Zero-range trimers of two identical ¹⁶¹Dy fermions and one ⁴He atom

Two identical ¹⁶¹Dy fermions and one ⁴He atom are at rest in the continuum, with orbital angular momentum L = 1. Units are such that ħ²/2m = 4/161 and 1. The ¹⁶¹Dy–⁴He pairs alone have zero-range s-wave forces, which act only while the third particle's wave number q is below Λ = 1. The scattering length is a = −20, −200, −3000, ∞, 5000, 300 or 40. Enclose the trimers' energies E = −B.

Bounds and ranges are rounded outwards (lower ends down, upper ends up), with λ rounded up. Percentage excesses and successive ratios come from the printed bounds.

Counting levels. Below the dimer threshold, the number of levels under −B equals the number of eigenvalues above 1 of the Skorniakov–Ter-Martirosian kernel K(q, q′) on 0 < q < Λ (Birman–Schwinger). With k = ħ²/2m, a pair ij and its spectator l have kinetic energy κp² + νq², where κ = kᵢ + kⱼ and ν = kₗ + kᵢkⱼ/κ, and d(q) is the pair's inverse scattering amplitude. Passing a particle k from a pair κ to a pair κ′ contributes w/(π sin φ) times the Legendre function Q₁(z) = z artanh(1/z) − 1, where sin φ = k/√(κκ′) and w counts the exchanges; the signs from Fermi statistics and from odd L cancel:
¹⁶¹Dy–⁴He has κ = 165/161 and ν ≈ 0.04909, so d(q) = √(0.04790q² + (161/165)B) − 1/a;
w = 1 and sin φ ≈ 0.9758 give K ≈ 0.3262 Q₁[((165/161)q² + (165/161)q′² + B)/(2qq′)]/√(d(q) d(q′)).
These decimals are rounded, and everything is calculated from the unrounded κ, ν and sin φ.

Scale invariance. At B = 1/a = 0 and without the cut-off, K multiplies q^(is − 1/2) by 2[s cosh(φs) − cot φ sinh(φs)]/[(1 + s²) sin 2φ sinh(πs/2)]. At s = 0 and φ ≈ 1.3502 this becomes 4(1 − φ cot φ)/(π sin 2φ), which is at most λ = 2.079. It falls to 1 at s₀ ∈ [2.15604, 2.15605], so when every a is infinite there is an Efimov tower, with energy ratios tending to exp(2π/s₀) ≈ 18.43. Since Q₁ is positive and falls as B grows, Schur's test rules out levels below −B if d(q) ≥ λq√(ν/κ) for all q < Λ. Take a = ∞. The worst q is Λ, so B ≤ κ(λΛ√(ν/κ) + 1/a)² − νΛ² ≤ 0.164.

Sharper tests. A trace of K² or K⁴ below 1 also excludes levels. For two-sided bounds, K is interpolated at n Gauss points on each of about 14 panels (more at shallower depths). Analyticity bounds the error in the Hilbert–Schmidt norm by a δ ∝ 3⁻ⁿ, and no eigenvalue moves by more. For the lowest level:
test | B ≥ | B ≤ | its excess over the best lower bound | time
Schur's test | – | 0.164 | 1829% | <0.01 s
tr K² < 1 | – | 0.0115 | 35% | 0.1 s
tr K⁴ < 1 | – | 0.0087469 | 2.9% | 0.1 s
n = 7, δ ≈ 0.49 | – | 0.0693 | 715% | 0.2 s
n = 10, δ ≈ 0.018 | 0.0078 | 0.0093 | 9.4% | 0.2 s
n = 14, δ ≈ 0.00022 | 0.008491 | 0.008510 | 0.11% | 0.3 s
n = 19, δ ≈ 9.1×10⁻⁷ | 0.00850048 | 0.00850058 | 0.0012% | 0.4 s
At that level K's largest eigenvalues in size are about 1.000, 0.421, 0.199, 0.101 and 0.054; all but the 1 are slack in the traces. As the depth below threshold shrinks, the three highest eigenvalues rise (uncertified; the trace runs over all, unrounded):
depth | first | second | third | tr K²
0.9 | 0.0224 | 0.0010 | 5.7×10⁻⁵ | 0.0005024
0.09 | 0.3039 | 0.0655 | 0.0175 | 0.09701
0.009 | 0.9835 | 0.4096 | 0.1916 | 1.185
0.0009 | 1.493 | 0.8683 | 0.5130 | 3.422
9×10⁻⁵ | 1.746 | 1.227 | 0.8339 | 5.932
9×10⁻⁷ | 1.940 | 1.634 | 1.307 | 11.02
9×10⁻⁹ | 2.005 | 1.819 | 1.583 | 16.11

The spectrum, with n = 19 (14 for the last column) and up to five levels. Depths are measured from the threshold.
a | threshold B | depths of the levels | any other is shallower than
−20 | 0 | [0.0006851, 0.0006853] | 5×10⁻¹³
−200 | 0 | [0.007550, 0.007551]; [0.0002008, 0.0002009] | 5×10⁻¹³
−3000 | 0 | [0.008436, 0.008437]; [0.0004065, 0.0004066]; [1.897×10⁻⁵, 1.898×10⁻⁵]; [4.297×10⁻⁷, 4.300×10⁻⁷] | 5×10⁻¹³
∞ | 0 | [0.0085004, 0.0085006]; [0.00042289, 0.00042293]; [2.2835×10⁻⁵, 2.2839×10⁻⁵]; [1.2383×10⁻⁶, 1.2387×10⁻⁶]; [6.7174×10⁻⁸, 6.7195×10⁻⁸] | –
5000 | 4.099×10⁻⁸ | [0.008539, 0.008540]; [0.0004327, 0.0004328]; [2.522×10⁻⁵, 2.524×10⁻⁵]; [1.803×10⁻⁶, 1.804×10⁻⁶]; [1.999×10⁻⁷, 2.001×10⁻⁷] | –
300 | 1.139×10⁻⁵ | [0.009141, 0.009142]; [0.0005866, 0.0005867]; [6.271×10⁻⁵, 6.272×10⁻⁵]; [1.026×10⁻⁵, 1.028×10⁻⁵]; [1.451×10⁻⁶, 1.452×10⁻⁶] | –
40 | 0.0006405 | [0.01311, 0.01312]; [0.001574, 0.001575]; [0.0002672, 0.0002673]; [2.091×10⁻⁵, 2.092×10⁻⁵] | 6×10⁻⁸
At a = ∞ successive ratios lie in [20.09, 20.11], [18.51, 18.53], [18.43, 18.45] and [18.42, 18.45], against the limit of about 18.43. At a = −20, −200 and −3000 the trimer is Borromean, as no pair binds.